Density-matrix bounds for borirene (C₂H₃B) as the orbital space grows

The model geometry is planar C2v, with these bond lengths in Å: C1–C2 1.35; each B–C 1.48; C1–H1, C2–H2 1.09; B–H3 1.19. Angle: H1–C1–B 158°. H(M) is the Coulomb Hamiltonian of 10 electrons in the 5 highest filled orbitals of restricted Hartree–Fock/def2-SVP and the first M − 5 of their MP2 natural virtual orbitals, with 5 inner orbitals (3 a₁, 2 b₂) kept full. This finite model is defined by its integrals in double precision, and its lower bounds say nothing about the continuum.

Orbitals (C2v labels; main atomic weights):
1 (a₁): σ(B–C, C–H); C 2p 56%, H1/H2 1s 30%
2 (a₁): σ(B–H3); H3 1s 33%, B 2s 24%, C 2p 21%
3 (a₁): σ(C1–C2, B–H3); C 2p 64%, B 2p 19%
4 (b₁): π(C–C, B–C); C 2p 80%, B 2p 19%
5 (b₂): σ(B–C, C–H); C 2p 46%, B 2p 38%
6 (a₂): π*(C1–C2); C 2p 99%
7 (b₂): σ*(C–C, B–C); C 2p 56%, B 2p 42%
8 (b₁): π*(B–C); B 2p 75%, C 2p 19%
9 (a₁): σ*(B–H3); B 2s 48%, H3 1s 27%, non-valence 11%
10 (a₁): σ*(B–C, C–H); C 2s 30%, H1/H2 1s 22%, non-valence 32%
11 (b₂): σ*(C–C, C–H); C 2p 51%, H1/H2 1s 17%, non-valence 19%

E(M) is its lowest singlet eigenvalue, in millihartree (mEh) from the Hartree–Fock determinant Φ, at −102.0287 hartree. How tight are the lower bounds at M = 6, 7, 8, 9 and 11, and does a bound for one space hold in the next?

Energy bounds are rounded outwards (lower ones down, upper ones up), and the tabulated MP2, CCSD and CCSD(T) energies towards E. The gaps and percentages that follow come from the printed numbers, and are rounded up where marked ≤.

⟨H⟩ is linear in the one- and two-electron density matrices (the moments), so its minimum under conditions that every state obeys is a lower bound, here certified in interval arithmetic. The minimizing moments are called the optimum. With annihilators a, occupations n = a†a and their total N, ⟨B†B⟩ ≥ 0 for any linear combination B of monomials aa (D), a†a† (Q) or a†a (G). For aaa (T1) or a†aa (T2), the three-electron terms cancel in ⟨B†B + BB†⟩ ≥ 0. The moments are spin-invariant, and obey the sum rules ⟨X(N − 10)⟩ = ⟨XS_z⟩ = 0 for X = 1 or a†a.

The MP2 occupations of orbitals 6 to 11 are 0.030, 0.023, 0.017, 0.013, 0.012, 0.011. Full CI gives the trial states Ψ, which are numerically exact.
M | determinants | totally symmetric singlet functions | distinct moments | E ≤
6 | C(6,5)² = 36 | 9 | 120 | −18.0910
7 | C(7,5)² = 441 | 59 | 203 | −35.9598
8 | C(8,5)² = 3,136 | 318 | 319 | −48.3550
9 | C(9,5)² = 15,876 | 1,380 | 498 | −62.764
11 | C(11,5)² = 213,444 | 15,492 | 1,075 | −89.727

Lower bounds, each with its gap over the correlation energy −E(M) and its seconds:
M | DQ | DQG | DQG+T1 | DQG+T1+T2
6 | −18.0911 (≤ 0.00056%, 0.02) | −18.0911 (≤ 0.00056%, 0.04) | −18.0911 (≤ 0.00056%, 0.06) | −18.0911 (≤ 0.00056%, 0.2)
7 | −104.6 (191%, 0.04) | −37.334 (3.8%, 0.08) | −36.758 (2.2%, 0.1) | −35.9762 (0.046%, 0.7)
8 | −195.9 (305%, 0.05) | −55.39 (15%, 0.1) | −50.84 (5.1%, 0.2) | −48.5299 (0.36%, 1.5)
9 | −355 (466%, 0.09) | −81.52 (30%, 0.2) | −68.27 (8.8%, 0.4) | −63.166 (0.64%, 3.7)
11 | −899 (902%, 0.5) | −119.1 (33%, 0.8) | −101.24 (13%, 2.2) | −90.400 (0.75%, 23)
At M = 6 there are only two holes, for which Q is exact.

At M = 7 (moments are uncertified), the DQG optimum violates T1, for example on orbitals 3 [σ(C1–C2, B–H3)], 5 [σ(B–C, C–H)] and 7 [σ*(C–C, B–C)]. Take B₁ = a₅↓a₅↑a₃↑ and B₂ = a₇↓a₇↑a₃↑ (braces are anticommutators).
rounded mean of | Ψ | DQG
{B₁†, B₁} = n₃↑n₅↑n₅↓ + (1−n₃↑)(1−n₅↑)(1−n₅↓) = 1 − n₃↑ − n₅↑ − n₅↓ + n₃↑n₅↑ + n₃↑n₅↓ + n₅↑n₅↓ | 0.9913 | 0.9921
{B₂†, B₂} = n₃↑n₇↑n₇↓ + (1−n₃↑)(1−n₇↑)(1−n₇↓) | 0.0033 | 0.0025
{B₁†, B₂} = [n₃↑ + (1−n₃↑)]a†₅↑a†₅↓a₇↓a₇↑ = a†₅↑a†₅↓a₇↓a₇↑ | −0.0487 | −0.0533
In the last column the cross term's size exceeds the Cauchy–Schwarz limit √(0.9921×0.0025) = 0.0498. For B = B₁ + 16B₂, ⟨B†B + BB†⟩ = 0.9921 + 256×0.0025 − 32×0.0533 = −0.0735, against 0.2777 in Ψ. Alone, this 2×2 block gives E ≥ −37.322, closing 0.9% of the gap.

At M = 7, the DQG optimum violates T2, for example on orbitals 3 [σ(C1–C2, B–H3)], 5 [σ(B–C, C–H)] and 7 [σ*(C–C, B–C)]. Take B₁ = a†₇↓a₅↓a₃↑ and B₂ = a†₅↑a₇↑a₃↑.
rounded mean of | Ψ | DQG
{B₁†, B₁} = n₃↑n₅↓(1−n₇↓) + (1−n₃↑)(1−n₅↓)n₇↓ = n₇↓ + n₃↑n₅↓ − n₃↑n₇↓ − n₅↓n₇↓ | 0.9866 | 0.9882
{B₂†, B₂} = n₃↑(1−n₅↑)n₇↑ + (1−n₃↑)n₅↑(1−n₇↑) | 0.0028 | 0.0021
{B₁†, B₂} = [n₃↑ + (1−n₃↑)]a†₅↑a†₅↓a₇↓a₇↑ = a†₅↑a†₅↓a₇↓a₇↑ | −0.0487 | −0.0533
In the last column the cross term's size exceeds the Cauchy–Schwarz limit √(0.9882×0.0021) = 0.0456. For B = B₁ + 14B₂, ⟨B†B + BB†⟩ = 0.9882 + 196×0.0021 − 28×0.0533 = −0.0926, against 0.1718 in Ψ. Alone, this 2×2 block gives E ≥ −37.261, closing 5.3% of the gap.

At M = 8, the DQG optimum violates T1, for example on orbitals 4 [π(C–C, B–C)], 6 [π*(C1–C2)] and 8 [π*(B–C)]. Take B₁ = a₈↑a₆↓a₆↑ and B₂ = a₈↑a₄↓a₄↑.
rounded mean of | Ψ | DQG
{B₁†, B₁} = n₆↑n₆↓n₈↑ + (1−n₆↑)(1−n₆↓)(1−n₈↑) = 1 − n₆↑ − n₆↓ − n₈↑ + n₆↑n₆↓ + n₆↑n₈↑ + n₆↓n₈↑ | 0.9669 | 0.9699
{B₂†, B₂} = n₄↑n₄↓n₈↑ + (1−n₄↑)(1−n₄↓)(1−n₈↑) | 0.0176 | 0.0182
{B₁†, B₂} = [n₈↑ + (1−n₈↑)]a†₆↑a†₆↓a₄↓a₄↑ = a†₆↑a†₆↓a₄↓a₄↑ | −0.1252 | −0.1397
In the last column the cross term's size exceeds the Cauchy–Schwarz limit √(0.9699×0.0182) = 0.1329. For B = B₁ + 6B₂, ⟨B†B + BB†⟩ = 0.9699 + 36×0.0182 − 12×0.1397 = −0.0513, against 0.0981 in Ψ. Alone, this 2×2 block gives E ≥ −55.35, closing 0.6% of the gap.

At M = 8, the DQG optimum violates T2, for example on orbitals 4 [π(C–C, B–C)], 5 [σ(B–C, C–H)], 6 [π*(C1–C2)], 7 [σ*(C–C, B–C)] and 8 [π*(B–C)]. Take B₁ = a†₅↓a₈↑a₆↑ and B₂ = a†₇↓a₆↑a₄↑.
rounded mean of | Ψ | DQG
{B₁†, B₁} = (1−n₅↓)n₆↑n₈↑ + n₅↓(1−n₆↑)(1−n₈↑) = n₅↓ − n₅↓n₆↑ − n₅↓n₈↑ + n₆↑n₈↑ | 0.9682 | 0.9681
{B₂†, B₂} = n₄↑n₆↑(1−n₇↓) + (1−n₄↑)(1−n₆↑)n₇↓ | 0.0025 | −0.0006
{B₁†, B₂} = −[n₆↑ + (1−n₆↑)]a†₇↓a†₈↑a₅↓a₄↑ = −a†₇↓a†₈↑a₅↓a₄↑ | −0.0376 | −0.0445
The last column's −0.0006 for B₂ is already impossible, and the cross term makes it worse. For B = B₁ + 13B₂, ⟨B†B + BB†⟩ = 0.9681 − 169×0.0006 − 26×0.0445 = −0.2903, against 0.4131 in Ψ. Alone, this 2×2 block gives E ≥ −55.25, closing 2.0% of the gap.

The best bounds enclose the fall in E at each step. The last two columns name the first trial state that lies below the smaller space's lower bound.
step | at least | at most | undercuts DQG | undercuts DQ
6 → 7 | −18.0911 − (−35.9598) = 17.8687 | −18.0910 − (−35.9762) = 17.8852 | M = 7 | M = 7
7 → 8 | −35.9762 − (−48.3550) = 12.3788 | −35.9598 − (−48.5299) = 12.5701 | M = 8 | none here
8 → 9 | −48.5299 − (−62.764) = 14.2341 | −48.3550 − (−63.166) = 14.811 | M = 9 | none here
9 → 11 | −63.166 − (−89.727) = 26.561 | −62.764 − (−90.400) = 27.636 | M = 11 | none here
So a bound does not carry over: the best one for M = 6, 7, 8 or 9 is provably false in the next space.

Floating-point approximations, and the side of E(M) on which the bounds put them:
M | MP2 | CCSD | CCSD(T)
6 | −10.6 above | −18.0910 undecided | −18.0910 undecided
7 | −26.9 above | −35.779 above | −35.879 above
8 | −37.1 above | −47.79 above | −48.14 above
9 | −48.7 above | −61.65 above | −62.45 above
11 | −75.7 above | −87.94 above | −89.28 above
With all 47 virtual orbitals, MP2 gives −208.4.